Bound states of a waveguide link with two leads

· · · · A · · ·
· · B · C · · ·
← D E F G H I J
· K · · L · · ↓
· M · · N · · ·
· · · · O · · ·

The lettered columns are 1, 1, 2, 1, 3, 2 and 2 wide, and the rows, from the top, 3, 2, 1, 2, 3 and 1 high. Each arrow continues its row or column to infinity. With hard walls, bound the eigenvalues λₙ of −∇² below the continuum.

Bounds are rounded outwards (lower ones down, upper ones up).

The leads are 1 and 2 wide, so the continuum's edge is π²/4 = 2.467401. Cutting off the leads and separating these pieces, with Neumann conditions on all sides that aren't entirely wall, can only lower any level that lies below the edge:

piece | size | hard on | levels/π²
AC | 1×5 | left, right, top | too high: 1 + (1/10)² = 101/100
B | 1×2 | left, right, top | too high: 1 + (1/4)² = 17/16
D | 1×1 | top | too high: 0 + (1/2)² = 1/4
EF | 3×1 | bottom | too high: 0 + (1/2)² = 1/4
G | 1×1 | no side | 0 + 0 = 0; too high: 0 + 1 = 1
HIJ | 7×1 | right, top | too high: (1/14)² + (1/2)² = 25/98
KM | 1×5 | left, right, bottom | too high: 1 + (1/10)² = 101/100
LNO | 1×6 | left, right, bottom | too high: 1 + (1/12)² = 145/144

With one value below 1/4, at most one level lies there. Hard walls around ACGLNO give 145/144, too high to show binding.

Hersch's method gives each shared border its own number p, and adds p∫ψ² over that border to the energy on one side and −p∫ψ² on the other, which changes nothing in total. Each rectangle then separates into intervals with these Robin coefficients at their ends (∞ at walls, 0 at leads), and the lettered part's energy is at least the lowest rectangle's level. The table gives each interval's two coefficients and its ground state, with rounded constants and coordinates measured within the rectangle, and adds up the exact levels, each rounded down.

cell | x ends: ground state | y ends: ground state | level ≥
A | (∞, ∞): sin(πx) | (−2.3, ∞): sinh(2.30(3−y)) | 9.869 − 5.290 = 4.579
B | (∞, ∞): sin(πx) | (−2.3, ∞): sinh(2.30(2−y)) | 9.869 − 5.288 = 4.581
C | (∞, ∞): sin(πx) | (−2.3, 2.3): exp(−2.3y) | 9.869 − 5.290 = 4.579
D | (0, −0.9): cosh(1.12x) | (2.3, ∞): sin(2.35(1−y)) | −1.247 + 5.504 = 4.257
E | (0.9, −1.1): cosh(1.13x + 1.1) | (∞, 2.3): sin(2.35y) | −1.269 + 5.504 = 4.235
F | (1.1, −2.3): cosh(2.30x + 0.52) | (∞, ∞): sin(πy) | −5.291 + 9.869 = 4.578
G | (2.3, −0.2): sin(0.969x + 0.40) | (2.3, 2.3): cos(1.81y − 0.90) | 0.938 + 3.271 = 4.209
H | (0.2, −2.3): cosh(2.30x + 0.087) | (∞, ∞): sin(πy) | −5.291 + 9.869 = 4.578
I | (2.3, −2.3): exp(2.3x) | (∞, ∞): sin(πy) | −5.290 + 9.869 = 4.579
J | (2.3, ∞): sin(1.31(2−x)) | (0, ∞): cos(πy/2) | 1.720 + 2.467 = 4.187
K | (∞, ∞): sin(πx) | (2.3, −2.3): exp(2.3y) | 9.869 − 5.290 = 4.579
L | (∞, ∞): sin(πx) | (2.3, −2.3): exp(2.3y) | 9.869 − 5.290 = 4.579
M | (∞, ∞): sin(πx) | (∞, −2.3): sinh(2.30y) | 9.869 − 5.290 = 4.579
N | (∞, ∞): sin(πx) | (2.4, −2.3): sinh(2.30y + 1.9) | 9.869 − 5.290 = 4.579
O | (∞, ∞): sin(πx) | (∞, −2.4): sinh(2.36y) | 9.869 − 5.558 = 4.311

The lowest is 4.187, which clears the edge.

Cut each lead off. A hard wall at the cut raises the levels. A Robin wall with the coefficient κ = √(t − ε), where t is that lead's threshold, can only lower any level that lies below the energy ε. With ε at the edge, finite elements (Lehmann–Goerisch from below, Ritz from above) bracket the count:

lead kept, in widths | Robin levels ≥ | hard levels ≤ | count | time
0 | 4.413 | 6.511 | 0 | 0.3 s
1/2 | 3.013 | 4.700 | 0 | 0.3 s
3/2 | 2.611 | 3.048 | 0 | 0.4 s

So no level lies below the edge.